Do the charges −1, −0.95 and 3/2 bind at masses 1, 0.8 and 0.1?

In the 3D continuum (ħ = 1), three particles with masses 1, 0.8 and 0.1 and charges −1, −0.95 and 3/2 have
H = p₁²/2 + 5p₂²/8 + 5p₃² + 0.95/r₁₂ − 3/(2r₁₃) − 1.425/r₂₃.
E is the bottom of the spectrum at zero total momentum.

Final and intermediate bounds are rounded outwards (lower ones down, upper ones up), with their coefficients rounded in the safe direction. Percentages come from the printed numbers.

1. The threshold. The atom 13 has reduced mass 1/11 and energy −9/88 and the atom 23 has reduced mass 4/45 and energy −0.09025, so binding means E < −9/88 ≈ −0.10227. Far away, particle 2 feels −0.475/r, which guarantees some binding but not how much.

2. One exponential. Any state's mean energy bounds E from above. Put r₁₂ = x + y, r₁₃ = x + z, r₂₃ = y + z, with volume r₁₂r₁₃r₂₃ dx dy dz. For the weight exp(−αx − βy − γz), let Π = αβγ. In units of 1/Π³, the overlap (the integral of 1) is 2(α + β + γ)(αβ + αγ + βγ) − 4Π, and the integral of 1/r₁₂ is 2α²β² + (α + β + γ)Π. By parts, ψ = e^(−F) has ⟨p²⟩ = ⟨∇²F⟩/2. Between two exponentials with exponents a, b and a′, b′ at a particle, its p² gives (a + b)(a′ + b′) − (ab′ + a′b)(1 − cos θ), with θ the angle there, and the integral of 1 − cos θ₁ is 4α²(β + γ). Take ψ = exp(−r₁₂ − 3r₁₃ − 5r₂₃/2).
ψ² has (α, β, γ) = (8, 7, 11), Π = 616 and overlap 2·26·221 − 4·616 = 9028. 1/r₁₂ gives 2·56² + 16016 = 22288, 1/r₁₃ gives 2·88² + 16016 = 31504 and 1/r₂₃ gives 2·77² + 16016 = 27874.
Then p₁² gives 22288 + 3·31504 = 116800, p₂² gives 22288 + (5/2)·27874 = 91973 and p₃² gives 3·31504 + (5/2)·27874 = 164197. The kinetic energy is (1/2)·116800 + (5/8)·91973 + 5·164197 = 7494945/8 and the net attraction is −0.95·22288 + (3/2)·31504 + 1.425·27874 = 65802.85.
Multiplying the exponents by λ gives ⟨H⟩ ≤ 103.774λ² − 7.28875λ. At λ ≈ 0.03512, E ≤ −7.28875²/(4·103.774) ≤ −0.12798. That is 25.1% below −9/88.

3. Two exponentials. Take ψ = φ + 2χ/3, with φ = exp(−2r₁₂ − 7r₁₃ − 2r₂₃) and χ = exp(−2r₁₂ − 2r₁₃ − 7r₂₃).
φ² has (α, β, γ) = (18, 8, 18), Π = 2592 and overlap 2·44·612 − 4·2592 = 43488. 1/r₁₂ gives 2·144² + 114048 = 155520, 1/r₁₃ gives 2·324² + 114048 = 324000 and 1/r₂₃ gives 2·144² + 114048 = 155520.
Then p₁² gives 2·155520 + 7·324000 = 2579040, p₂² gives 2·155520 + 2·155520 = 622080 and p₃² gives 7·324000 + 2·155520 = 2579040. The kinetic energy is (1/2)·2579040 + (5/8)·622080 + 5·2579040 = 14573520 and the net attraction is −0.95·155520 + (3/2)·324000 + 1.425·155520 = 559872.
φχ has (α, β, γ) = (13, 13, 18), Π = 3042 and overlap 2·44·637 − 4·3042 = 43888. 1/r₁₂ gives 2·169² + 133848 = 190970, 1/r₁₃ gives 2·234² + 133848 = 243360 and 1/r₂₃ gives 2·234² + 133848 = 243360. The three 1 − cos θ give 20956, 20956 and 33696.
Then p₁² gives 36·43888 − 18·20956 = 1202760, p₂² gives 36·43888 − 18·20956 = 1202760 and p₃² gives 81·43888 − 53·33696 = 1769040. The kinetic energy is (1/2)·1202760 + (5/8)·1202760 + 5·1769040 = 10198305 and the net attraction is −0.95·190970 + (3/2)·243360 + 1.425·243360 = 1060813/2.
χ² has (α, β, γ) = (8, 18, 18), Π = 2592 and overlap 2·44·612 − 4·2592 = 43488. 1/r₁₂ gives 2·144² + 114048 = 155520, 1/r₁₃ gives 2·144² + 114048 = 155520 and 1/r₂₃ gives 2·324² + 114048 = 324000.
Then p₁² gives 2·155520 + 2·155520 = 622080, p₂² gives 2·155520 + 7·324000 = 2579040 and p₃² gives 2·155520 + 7·324000 = 2579040. The kinetic energy is (1/2)·622080 + (5/8)·2579040 + 5·2579040 = 14818140 and the net attraction is −0.95·155520 + (3/2)·155520 + 1.425·324000 = 547236.
Relative to φ², the other two have the weights (4/3)·(144/169)³ ≈ 0.8248331 and (4/9)·1³ = 4/9. The sums are about 99016.28 for the norm, 29571260 for the kinetic energy and 1240585 for the attraction.
Multiplying the exponents by λ gives ⟨H⟩ ≤ 298.651λ² − 12.5291λ. At λ ≈ 0.02098, E ≤ −12.5291²/(4·298.651) ≤ −0.13140.

Result: E ≤ −0.13140. The system is bound by at least 0.13140 − 9/88 ≥ 0.02912, or about 28.5% of the atom's binding energy. A large basis gives −0.13917 (uncertified), so the proof finds about 79% of the binding.
Step 3's state has ⟨1/r₁₂⟩ ≤ 0.0810, ⟨1/r₁₃⟩ ≈ 0.126 and ⟨1/r₂₃⟩ ≈ 0.106. So it stays below −9/88 while the coefficient of 1/r₁₂ is under 0.95 + 0.02912/0.0810 ≥ 1.30.

Second case. Three particles with masses 1, 0.8 and 0.1 and charges −1, −1.05 and 3/2 have
H = p₁²/2 + 5p₂²/8 + 5p₃² + 1.05/r₁₂ − 3/(2r₁₃) − 1.575/r₂₃.

1. The threshold. The atom 13 has reduced mass 1/11 and energy −9/88 and the atom 23 has reduced mass 4/45 and energy −0.11025, so binding means E < −0.11025. Far away, particle 1 feels −0.45/r, which guarantees some binding but not how much.

2. One exponential. Take ψ = exp(−r₁₂ − 3r₁₃ − 7r₂₃/2).
ψ² has (α, β, γ) = (8, 9, 13), Π = 936 and overlap 2·30·293 − 4·936 = 13836. 1/r₁₂ gives 2·72² + 28080 = 38448, 1/r₁₃ gives 2·104² + 28080 = 49712 and 1/r₂₃ gives 2·117² + 28080 = 55458.
Then p₁² gives 38448 + 3·49712 = 187584, p₂² gives 38448 + (7/2)·55458 = 232551 and p₃² gives 3·49712 + (7/2)·55458 = 343239. The kinetic energy is (1/2)·187584 + (5/8)·232551 + 5·343239 = 15642651/8 and the net attraction is −1.05·38448 + (3/2)·49712 + 1.575·55458 = 121543.95.
Multiplying the exponents by λ gives ⟨H⟩ ≤ 141.323λ² − 8.78461λ. At λ ≈ 0.03108, E ≤ −8.78461²/(4·141.323) ≤ −0.13651. That is 23.8% below −0.11025.

3. Two exponentials. Take ψ = φ + 0.8χ, with φ = exp(−2r₁₂ − 8r₁₃ − 3r₂₃) and χ = exp(−2r₁₂ − 2r₁₃ − 8r₂₃).
φ² has (α, β, γ) = (20, 10, 22), Π = 4400 and overlap 2·52·860 − 4·4400 = 71840. 1/r₁₂ gives 2·200² + 228800 = 308800, 1/r₁₃ gives 2·440² + 228800 = 616000 and 1/r₂₃ gives 2·220² + 228800 = 325600.
Then p₁² gives 2·308800 + 8·616000 = 5545600, p₂² gives 2·308800 + 3·325600 = 1594400 and p₃² gives 8·616000 + 3·325600 = 5904800. The kinetic energy is (1/2)·5545600 + (5/8)·1594400 + 5·5904800 = 33293300 and the net attraction is −1.05·308800 + (3/2)·616000 + 1.575·325600 = 1112580.
φχ has (α, β, γ) = (14, 15, 21), Π = 4410 and overlap 2·50·819 − 4·4410 = 64260. 1/r₁₂ gives 2·210² + 220500 = 308700, 1/r₁₃ gives 2·294² + 220500 = 393372 and 1/r₂₃ gives 2·315² + 220500 = 418950. The three 1 − cos θ give 28224, 31500 and 51156.
Then p₁² gives 40·64260 − 20·28224 = 2005920, p₂² gives 50·64260 − 22·31500 = 2520000 and p₃² gives 110·64260 − 70·51156 = 3487680. The kinetic energy is (1/2)·2005920 + (5/8)·2520000 + 5·3487680 = 20016360 and the net attraction is −1.05·308700 + (3/2)·393372 + 1.575·418950 = 3703077/4.
χ² has (α, β, γ) = (8, 20, 20), Π = 3200 and overlap 2·48·720 − 4·3200 = 56320. 1/r₁₂ gives 2·160² + 153600 = 204800, 1/r₁₃ gives 2·160² + 153600 = 204800 and 1/r₂₃ gives 2·400² + 153600 = 473600.
Then p₁² gives 2·204800 + 2·204800 = 819200, p₂² gives 2·204800 + 8·473600 = 4198400 and p₃² gives 2·204800 + 8·473600 = 4198400. The kinetic energy is (1/2)·819200 + (5/8)·4198400 + 5·4198400 = 24025600 and the net attraction is −1.05·204800 + (3/2)·204800 + 1.575·473600 = 838080.
Relative to φ², the other two have the weights 1.6·(440/441)³ ≈ 1.5891403 and 0.64·(11/8)³ = 1.66375. The sums are about 267660.6 for the norm, 105074700 for the kinetic energy and 3978113 for the attraction.
Multiplying the exponents by λ gives ⟨H⟩ ≤ 392.567λ² − 14.8625λ. At λ ≈ 0.01893, E ≤ −14.8625²/(4·392.567) ≤ −0.14067.

Result: E ≤ −0.14067. The system is bound by at least 0.14067 − 0.11025 = 0.03042, or about 27.6% of the atom's binding energy. A large basis gives −0.14929 (uncertified), so the proof finds about 78% of the binding.
Step 3's state has ⟨1/r₁₂⟩ ≤ 0.0807, ⟨1/r₁₃⟩ ≈ 0.112 and ⟨1/r₂₃⟩ ≈ 0.126. So it stays below −0.11025 while the coefficient of 1/r₁₂ is under 1.05 + 0.03042/0.0807 ≥ 1.42.